Rotating before bounding: the XXZ model on a triangle

Each site has a spin ½ with Pauli matrices X, Y, Z, and a string is a product of these. Enclose the lowest eigenvalue E₀ of
  (a) H = −X₁X₂ − Y₁Y₂ − X₁X₃ − Y₁Y₃ − X₂X₃ − Y₂Y₃ − Z₁Z₂ − Z₁Z₃ − Z₂Z₃
  (b) H = −X₁X₂ − Y₁Y₂ − X₁X₃ − Y₁Y₃ − X₂X₃ − Y₂Y₃ − 2Z₁Z₂ − 2Z₁Z₃ − 2Z₂Z₃

Bounds, including intermediate ones, are rounded outwards (lower ones down, upper ones up). Percentages come from the rounded numbers as printed.

(a) A sum Σ aP of mutually anticommuting strings squares to Σ a², so it is at least −√(Σ a²). Splitting the terms into such groups,
  −X₁X₂ − Z₁Z₃ − Y₂Y₃ ≥ −√(1 + 1 + 1) = −√3
  −Z₁Z₂ − X₂X₃ − Y₁Y₃ ≥ −√(1 + 1 + 1) = −√3
  −Y₁Y₂ − X₁X₃ − Z₂Z₃ ≥ −√(1 + 1 + 1) = −√3
and E₀ ≥ −3√3 ≥ −5.1962.

A unitary U = exp(iθG/2) keeps the spectrum but changes this bound, so G and θ can be chosen to improve it. A string P that anticommutes with G becomes U†PU = cP + i·sPG, where c = cos θ and s = sin θ. G = Y₁Z₂X₃ with c = 0.6, s = −0.8 sends
  −Y₁Y₂ → −0.6Y₁Y₂ − 0.8X₂X₃, −X₁X₃ → −0.6X₁X₃ − 0.8Z₁Z₂, −Y₁Y₃ → −0.6Y₁Y₃ + 0.8Z₂Z₃, −X₂X₃ → −0.6X₂X₃ + 0.8Y₁Y₂, −Z₁Z₂ → −0.6Z₁Z₂ + 0.8X₁X₃, −Z₂Z₃ → −0.6Z₂Z₃ − 0.8Y₁Y₃
and gives H′ = −X₁X₂ + 0.2Y₁Y₂ − 1.4X₂X₃ + 0.2X₁X₃ − 1.4Z₁Z₂ − 1.4Y₁Y₃ + 0.2Z₂Z₃ − Y₂Y₃ − Z₁Z₃.
G = Z₁X₂Y₃ with c = 0.6, s = −0.8 sends
  −X₁X₂ → −0.6X₁X₂ + 0.8Y₁Y₃, −1.4X₂X₃ → −0.84X₂X₃ − 1.12Z₁Z₃, −1.4Z₁Z₂ → −0.84Z₁Z₂ − 1.12Y₂Y₃, −1.4Y₁Y₃ → −0.84Y₁Y₃ − 1.12X₁X₂, −Y₂Y₃ → −0.6Y₂Y₃ + 0.8Z₁Z₂, −Z₁Z₃ → −0.6Z₁Z₃ + 0.8X₂X₃
and gives H″ = −1.72X₁X₂ − 0.04Y₁Y₃ + 0.2Y₁Y₂ − 0.04X₂X₃ − 1.72Z₁Z₃ + 0.2X₁X₃ − 0.04Z₁Z₂ − 1.72Y₂Y₃ + 0.2Z₂Z₃.

Grouping again,
  −1.72X₁X₂ − 1.72Z₁Z₃ − 1.72Y₂Y₃ ≥ −2.98
  −0.04Z₁Z₂ − 0.04X₂X₃ − 0.04Y₁Y₃ ≥ −0.07
  0.2Y₁Y₂ + 0.2X₁X₃ + 0.2Z₂Z₃ ≥ −0.347
so E₀ ≥ −3.397.

For an upper bound, use the original H and take the state (unnormalized, with Z = 1 on ↑):
  |↑↑↑⟩ on sites 1, 2 and 3, with ⟨X₁X₂⟩ = ⟨X₁X₃⟩ = ⟨Y₁Y₂⟩ = ⟨Y₁Y₃⟩ = ⟨X₂X₃⟩ = ⟨Y₂Y₃⟩ = 0, ⟨Z₁Z₂⟩ = ⟨Z₁Z₃⟩ = ⟨Z₂Z₃⟩ = 1
This gives ⟨H⟩ = −1 − 1 − 1 = −3.

Hence −3.397 ≤ E₀ ≤ −3, a gap of 13% of the trial energy's depth below the spectrum's mean (at 0). Numerically (uncertified) E₀ ≈ −3.0000, so the lower bound has all of the slack.

(b) Grouping the terms,
  −X₁X₂ − 2Z₁Z₃ − Y₂Y₃ ≥ −√(1 + 4 + 1) = −√6
  −2Z₁Z₂ − X₂X₃ − Y₁Y₃ ≥ −√(4 + 1 + 1) = −√6
  −Y₁Y₂ − X₁X₃ − 2Z₂Z₃ ≥ −√(1 + 1 + 4) = −√6
and E₀ ≥ −3√6 ≥ −7.3485.

G = Y₁Z₂X₃ with c = 0.6, s = −0.8 sends
  −Y₁Y₂ → −0.6Y₁Y₂ − 0.8X₂X₃, −X₁X₃ → −0.6X₁X₃ − 0.8Z₁Z₂, −Y₁Y₃ → −0.6Y₁Y₃ + 0.8Z₂Z₃, −X₂X₃ → −0.6X₂X₃ + 0.8Y₁Y₂, −2Z₁Z₂ → −1.2Z₁Z₂ + 1.6X₁X₃, −2Z₂Z₃ → −1.2Z₂Z₃ − 1.6Y₁Y₃
and gives H′ = −X₁X₂ + 0.2Y₁Y₂ − 1.4X₂X₃ + X₁X₃ − 2Z₁Z₂ − 2.2Y₁Y₃ − 0.4Z₂Z₃ − Y₂Y₃ − 2Z₁Z₃.
G = Z₁X₂Y₃ with c = 0.6, s = −0.8 sends
  −X₁X₂ → −0.6X₁X₂ + 0.8Y₁Y₃, −1.4X₂X₃ → −0.84X₂X₃ − 1.12Z₁Z₃, −2Z₁Z₂ → −1.2Z₁Z₂ − 1.6Y₂Y₃, −2.2Y₁Y₃ → −1.32Y₁Y₃ − 1.76X₁X₂, −Y₂Y₃ → −0.6Y₂Y₃ + 0.8Z₁Z₂, −2Z₁Z₃ → −1.2Z₁Z₃ + 1.6X₂X₃
and gives H″ = −2.36X₁X₂ − 0.52Y₁Y₃ + 0.2Y₁Y₂ + 0.76X₂X₃ − 2.32Z₁Z₃ + X₁X₃ − 0.4Z₁Z₂ − 2.2Y₂Y₃ − 0.4Z₂Z₃.
G = Z₁Y₂X₃ with c = 0.6, s = 0.8 sends
  0.2Y₁Y₂ → 0.12Y₁Y₂ − 0.16X₁X₃, 0.76X₂X₃ → 0.456X₂X₃ − 0.608Z₁Z₂, −2.32Z₁Z₃ → −1.392Z₁Z₃ + 1.856Y₂Y₃, X₁X₃ → 0.6X₁X₃ + 0.8Y₁Y₂, −0.4Z₁Z₂ → −0.24Z₁Z₂ − 0.32X₂X₃, −2.2Y₂Y₃ → −1.32Y₂Y₃ − 1.76Z₁Z₃
and gives H‴ = −2.36X₁X₂ − 0.52Y₁Y₃ + 0.92Y₁Y₂ + 0.44X₁X₃ + 0.136X₂X₃ − 0.848Z₁Z₂ − 3.152Z₁Z₃ + 0.536Y₂Y₃ − 0.4Z₂Z₃.

Grouping again,
  −2.36X₁X₂ − 3.152Z₁Z₃ + 0.536Y₂Y₃ ≥ −3.974
  −0.848Z₁Z₂ + 0.136X₂X₃ − 0.52Y₁Y₃ ≥ −1.004
  0.92Y₁Y₂ + 0.44X₁X₃ − 0.4Z₂Z₃ ≥ −1.096
so E₀ ≥ −6.074.

For an upper bound, use the original H and take the state:
  |↑↑↑⟩ on sites 1, 2 and 3, with ⟨X₁X₂⟩ = ⟨X₁X₃⟩ = ⟨Y₁Y₂⟩ = ⟨Y₁Y₃⟩ = ⟨X₂X₃⟩ = ⟨Y₂Y₃⟩ = 0, ⟨Z₁Z₂⟩ = ⟨Z₁Z₃⟩ = ⟨Z₂Z₃⟩ = 1
This gives ⟨H⟩ = −2 − 2 − 2 = −6.

Hence −6.074 ≤ E₀ ≤ −6, a gap of 1.2% of the trial energy's depth below the spectrum's mean (at 0). Numerically E₀ ≈ −6.0000, so the lower bound has all of the slack.